Certifying the spin gap of a seven-site cluster with 12 bonds in the Hubbard model

The seven sites have one orbital each, and the 12 bonds are 1–2–…–7, 1–3, 1–4, 2–4, 2–6, 3–6 and 4–7. The Hamiltonian is H = −t Σ hᵢⱼ + U Σ nᵢ↑nᵢ↓, where hᵢⱼ = Σσ (c†ᵢσ cⱼσ + h.c.) hops along a bond. Here t = 1 and U = 3, so energies are in units of t.

For six electrons in this finite lattice model, E(S) is the lowest energy with total spin S. Which spin lies lowest, and by how much?

Bounds are rounded outwards (lower ones down, upper ones up). Gaps and percentages come from the rounded numbers.

The one-electron levels are −3.683, −1, −0.169, 0, 1, 1.224 and 2.628, so six free electrons close a shell below a gap of 0.169. Site by site, the frontier orbitals are (0.20, −0.29, −0.29, 0.60, 0.24, −0.56, 0.24) at −0.169 and (0, 0, 0, 0, 0.71, 0, −0.71) at 0.

S | multiplets | free electrons | E(S) ≤ (numerical eigenvector)
0 | 490 | −9.70 | −6.818
1 | 588 | −9.54 | −6.755
2 | 140 | −7.54 | −5.776
3 | 7 | −2.63 | −2.627

The trial states suggest Δ = E(1) − E(0) ≈ 0.063, but a positive lower bound on Δ needs a lower bound on E(1) above −6.818. We minimize ⟨H⟩ over moments for which ⟨A†B⟩ is a positive semidefinite matrix, and verify the dual solution in interval arithmetic. The sector enters as ⟨A†Z⟩ = 0 for Z = Σnᵢ − 6 and the total Sᶻ − S and S⁺, which annihilate a multiplet's top state. Moments are averaged over the four permutations of the sites that preserve H. Rung 0 draws A and B from 1, cᵢσ, nᵢ, nᵢ↑nᵢ↓, cᵢ↑cᵢ↓ and the spins Sᵢ, and each later rung adds a family, all together with adjoints, spin-rotated images and i ↔ j.

rung | added | moments | seconds | E(0) ≥ | E(1) ≥ | Δ ≥ | Δ ≤
0 | – | 92 and 165 | 0.08 | −9.567 | −9.433 | −2.615 | 2.812
1 | nᵢ↓cᵢ↑ on the 7 sites | 126 and 233 | 0.1 | −7.667 | −7.367 | −0.549 | 0.912
2 | Sᶻᵢcⱼ↑ + S⁻ᵢcⱼ↓ on the 12 bonds | 308 and 638 | 0.4 | −7.167 | −6.970 | −0.152 | 0.412
3 | Sᶻᵢcₖ↑ + S⁻ᵢcₖ↓ on the 9 pairs i, k two bonds apart | 484 and 1071 | 1.1 | −6.993 | −6.865 | −0.047 | 0.238
4 | c†c and cc on all 21 pairs (the D, Q and G conditions) | 645 and 1485 | 3.2 | −6.932 | −6.802 | 0.016 | 0.177
5 | c†ⱼ↓cᵢ↑cᵢ↓ on the 12 bonds | 885 and 2036 | 5.2 | −6.901 | −6.784 | 0.034 | 0.146
6 | nᵢcⱼ↑ on the 12 bonds | 1225 and 2755 | 15 | −6.890 | −6.776 | 0.042 | 0.135

Rung 4 is the first to prove Δ > 0, and the last bracket is 148% as wide as the expected gap. For the other spins, rung 1 without the condition on S⁺ gives E(S) ≥ −6.003 for all S ≥ 2. So the ground state is a singlet, and these bounds put every other spin at least 0.042 higher. Here the sectors are small enough for verified Cholesky factorizations of H − E. With the numerical eigenvectors they give −6.8188 ≤ E(0) ≤ −6.8187 and −6.7557 ≤ E(1) ≤ −6.7556, so 0.0630 ≤ Δ ≤ 0.0632. The differences of each rung's two lower bounds, 0.300, 0.197, 0.128, 0.130, 0.117 and 0.114 from rung 1 on, are only estimates. At rung 5, a rotation-invariant mixture with only ⟨S²⟩ ≥ 2 has 885 moments and gives E(1) ≥ −6.851, a loss of 0.067. Keeping Sᶻ = 1 but dropping the condition on S⁺ gives −6.785, a loss of 0.001.

Some uncertified moments at rung 6, beside the symmetry-averaged trial states', are:

moment | S = 0, optimum | S = 0, trial | S = 1, optimum | S = 1, trial
⟨Sᶻ₁⟩ | 0.000 | 0.000 | −0.048 | −0.054
⟨Sᶻ₂⟩ | 0.000 | 0.000 | 0.054 | 0.052
⟨Sᶻ₄⟩ | 0.000 | 0.000 | 0.242 | 0.250
⟨Sᶻ₅⟩ | 0.000 | 0.000 | 0.304 | 0.307
⟨Sᶻ₆⟩ | 0.000 | 0.000 | 0.089 | 0.086
⟨h₁₂⟩ | 0.875 | 1.065 | 0.887 | 0.897
⟨h₁₄⟩ | 0.779 | 0.513 | 0.776 | 0.779
⟨h₂₃⟩ | 1.246 | 1.230 | 1.204 | 1.215
⟨h₂₄⟩ | 0.292 | 0.283 | 0.437 | 0.442
⟨h₂₆⟩ | 0.632 | 0.520 | 0.587 | 0.585
⟨h₄₅⟩ | 0.776 | 0.833 | 0.614 | 0.602
⟨h₅₆⟩ | 0.745 | 0.790 | 0.883 | 0.898
electrons per orbital at −1.000 | 1.748 | 1.789 | 1.833 | 1.848
electrons per orbital at −0.169 | 1.221 | 1.047 | 1.008 | 1.004
electrons per orbital at 0.000 | 0.834 | 1.000 | 0.995 | 1.000
electrons per orbital at 1.000 | 0.060 | 0.037 | 0.042 | 0.032

For other values of U the first rungs give these lower bounds on Δ.

U | E(0) ≤ | E(1) ≤ | difference | rung 1 | rung 2 | rung 3 | rung 4 | rung 5
−8 | −27.373 | −22.051 | 5.322 | 4.199 | 4.399 | 4.583 | 4.971 | 5.020
−2 | −13.123 | −12.073 | 1.050 | 0.806 | 0.879 | 0.966 | 1.031 | 1.040
1 | −8.439 | −8.460 | −0.021 | −0.098 | −0.052 | −0.035 | −0.025 | −0.023
2 | −7.530 | −7.530 | 0.000 | −0.309 | −0.108 | −0.050 | −0.018 | −0.009
4 | −6.248 | −6.136 | 0.112 | −0.761 | −0.215 | −0.074 | 0.019 | 0.045
8 | −4.902 | −4.822 | 0.080 | −1.229 | −0.394 | −0.242 | −0.138 | −0.107
16 | −4.007 | −3.974 | 0.033 | −1.323 | −0.413 | −0.276 | −0.171 | −0.146